Exactly solvable pieces for the spin-1/2 Heisenberg model on the J₁–J₂ body-centred cubic lattice, J = (1, 2/3)

Spins 1/2 sit on the infinite J₁–J₂ body-centred cubic lattice. Its 3D cell has one site (A), and A(1,0,0) is A shifted by (1,0,0) cells. Each cell's seven bonds form two symmetry classes:
class 1, J₁ = 1: A–A(1,0,0), A–A(0,1,0), A–A(0,0,1), A–A(1,1,1) (first neighbours, making a connected net)
class 2, J₂ = 2/3: A–A(1,1,0), A–A(1,0,1), A–A(0,1,1) (second neighbours, making separate nets)
H = Σ J Sᵢ·Sⱼ counts each bond once, with ħ = 1. Bound the ground-state energy per site, e.

Decimal bounds are rounded outwards (lower ones down, upper ones up). Gaps and percentages come from the printed numbers.

Let cₖ be the mean of ⟨S·S⟩ over class k. The classes have 4 and 3 bonds per site, so e = 4c₁ + 2c₂. An operator inequality on a small piece, averaged over its symmetry copies, constrains c₁ and c₂ in any state. Minimizing e under such constraints gives a lower bound. A piece's sites are numbered as listed, and a sum of spins shares its letter with its quantum number.

Single bonds allow −3/4 ≤ c₁, c₂ ≤ 1/4, so e ≥ −9/2, with the optimum c = (−3/4, −3/4).

Stars.
(a) On the eight-arm star {A, A(1,0,0), A(−1,0,0), A(0,1,0), A(0,−1,0), A(0,0,1), A(0,0,−1), A(1,1,1), A(−1,−1,−1)}, K = S₂+…+S₉ and T = S₁+K give S₁·K = (1/2)T(T+1) − (1/2)K(K+1) − 3/8, with minimum −5/2 at (K, T) = (4, 7/2) (next −2 at (3, 5/2), then −3/2 at (2, 3/2)). Its eight bonds of class 1 give 8c₁ ≥ −5/2, which the last optimum's −6 violates.
(b) On the 14-arm star {A, A(1,0,0), A(−1,0,0), A(0,1,0), A(0,−1,0), A(0,0,1), A(0,0,−1), A(1,1,0), A(−1,−1,0), A(1,0,1), A(−1,0,−1), A(0,1,1), A(0,−1,−1), A(1,1,1), A(−1,−1,−1)}, K = S₂+…+S₁₅ and T = S₁+K give S₁·K = (1/2)T(T+1) − (1/2)K(K+1) − 3/8, with minimum −4 at (K, T) = (7, 13/2) (next −7/2 at (6, 11/2), then −3 at (5, 9/2)). Its eight class-1 and six class-2 bonds give 8c₁ + 6c₂ ≥ −4, which the last optimum's −21/2 violates.
By (a) and (b), e = (1/6)(8c₁) + (1/3)(8c₁ + 6c₂) ≥ −5/12 − 4/3 = −7/4, now at c = (−5/16, −1/4).

Simplices.
(c) On the triangle {A, A(1,0,0), A(0,0,−1)}, T = S₁+S₂+S₃ gives S₁·S₂ + S₁·S₃ + S₂·S₃ = (1/2)T(T+1) − 9/8, with minimum −3/4 at T = 1/2 (next 3/4 at 3/2). Its bonds 1–2, 1–3 (class 1) and 2–3 (class 2) give 2c₁ + c₂ ≥ −3/4, which the last optimum's −7/8 violates.
By (c), e = 2(2c₁ + c₂) ≥ −3/2, now at c = (−5/24, −1/3).

Complete multipartite pieces.
(d) On the triangular bipyramid {A, A(1,0,0), A(0,−1,−1), A(0,−1,0), A(0,0,−1)}, K = S₄+S₅ and T = S₁+S₂+S₃+K give S₁·S₂ + S₁·S₃ + S₁·K + S₂·S₃ + S₂·K + S₃·K = (1/2)T(T+1) − (1/2)K(K+1) − 9/8, with minimum −7/4 at (K, T) = (1, 1/2) (next −3/4 at (0, 1/2), then −1/4 at (1, 3/2)). Its bonds 1–2, 1–4, 1–5, 2–3, 3–4, 3–5 (class 1) and 1–3, 2–4, 2–5 (class 2) give 6c₁ + 3c₂ ≥ −7/4, which the last optimum's −9/4 violates.
By (d), e = (2/3)(6c₁ + 3c₂) ≥ −7/6, now at c = (−1/8, −1/3).

Pieces with weighted inner bonds.
(e) On the 6-site piece {A, A(1,1,0), A(1,0,0), A(0,1,0), A(0,0,−1), A(1,1,1)}, K = S₁+S₂, L = S₃+S₄, M = S₅+S₆, N = L+M and T = K+N give 2K·N + L·M + 3S₁·S₂ = T(T+1) − (1/2)N(N+1) − (1/2)M(M+1) − (1/2)L(L+1) + (1/2)K(K+1) − 9/4, with minimum −17/4 at (K, L, M, N, T) = (0, 1, 1, 0, 0), (1, 1, 1, 1, 0) and (1, 1, 1, 2, 1) (next −13/4 at (0, 1, 1, 1, 1) and (1, 0, 1, 1, 0)), up to swapping like groups of sites. Its eight class-1 and five class-2 bonds, counted with their weights, give 16c₁ + 7c₂ ≥ −17/4, which the last optimum's −13/3 violates.
(f) On the 8-site piece {A, A(1,0,0), A(0,−1,0), A(0,0,−1), A(1,1,0), A(1,0,1), A(0,−1,−1), A(1,1,1)}, K = S₁+S₂, L = S₃+…+S₈ and T = K+L give K·L + 4S₁·S₂ = (1/2)T(T+1) − (1/2)L(L+1) + (3/2)K(K+1) − 3, with minimum −3 at (K, L, T) = (0, 0, 0), (0, 1, 1), (0, 2, 2), (0, 3, 3) and (1, 3, 2) (next −2 at (1, 2, 1)). Its seven class-1 and six class-2 bonds, counted with their weights, give 10c₁ + 6c₂ ≥ −3, which the last optimum's −13/4 violates.
By (e) and (f), e = (2/13)(16c₁ + 7c₂) + (2/13)(10c₁ + 6c₂) ≥ −17/26 − 6/13 = −29/26, now at c = (−9/52, −11/52).

Trial states give upper bounds.
Put A up, reversing with each step along the first, second or third axis. Then 4 of 4 and 0 of 3 bonds are antiparallel, so c = (−1/4, 1/4) and e ≤ −1/2 = −0.5.
On each antiparallel bond, with i up and j down, now apply exp(−2iθ SˣᵢSʸⱼ), and write s = sin θ, u = cos θ. These gates commute, and a partner of spin S shortens a site's mean spin by u^(2S). Summing 2S over a site's partners gives m = 8. With g = uᵐ⁻¹, a gated bond's ⟨S·S⟩ is multiplied by gᵢgⱼ + s(gᵢ + gⱼ), and any other's by u^(2S) for each partner that its ends don't share:
  c₁ = −(1/4)u¹⁴ − (1/2)su⁷
  c₂ = (1/4)u⁸
At s = 0.18, c ≈ (−0.2787, 0.2191) and e ≤ −0.6766.

Each row keeps the pieces above it, except in the last column. Gaps run from the exact fractions above to the −0.6766 of the gated state, relative to its magnitude.
pieces added | inequalities kept for these pieces (the strongest for each left side) | e ≥ | gap | e ≥ from these and single bonds
single bonds | 4 | −4.5000 | 565% | −4.5000
stars | 6 | −1.7500 | 159% | −1.7500
simplices | 1 | −1.5000 | 122% | −1.5000
complete multipartite pieces | 9 | −1.1667 | 72% | −1.1667
pieces with weighted inner bonds | 49 | −1.1154 | 65% | −1.1154
Of the inequalities kept in all rows together, 59 aren't printed above, as no bound in the table needs them.

So −1.1154 ≤ e ≤ −0.6766. The gated state leaves slack 1.3245 in (e) and 1.5276 in (f). Multiplied by 2/13 and 2/13, that is 46% and 54% of the gap of 0.4388. With e ≤ −0.6766, the inequalities above force −0.313 ≤ c₁ ≤ 0.206.

Varying J₂ alone also uses:
  6c₂ ≥ −2, from equal weights on the six-arm star {A, A(1,1,0), A(−1,−1,0), A(1,0,1), A(−1,0,−1), A(0,1,1), A(0,−1,−1)}
  16c₁ + 4c₂ ≥ −4, from weights 2 (1–2, 1–3, 1–4, 1–5, 1–6, 1–7, 1–8, 1–9) and 1 (2–3, 4–5, 6–7, 8–9) on the four-triangle windmill {A, A(1,0,0), A(1,1,1), A(−1,0,0), A(−1,−1,−1), A(0,1,0), A(0,0,−1), A(0,−1,0), A(0,0,1)}
The bound is then a broken line:
J₂ | optimal c | e ≥
0 to 1/3 | (−5/16, 1/4) | −5/4 + (3/4)J₂
1/3 to 7/12 | (−11/48, −1/12) | −11/12 − (1/4)J₂
7/12 to 4/5 | (−9/52, −11/52) | −9/13 − (33/52)J₂
4/5 to 2 | (−1/10, −1/3) | −2/5 − J₂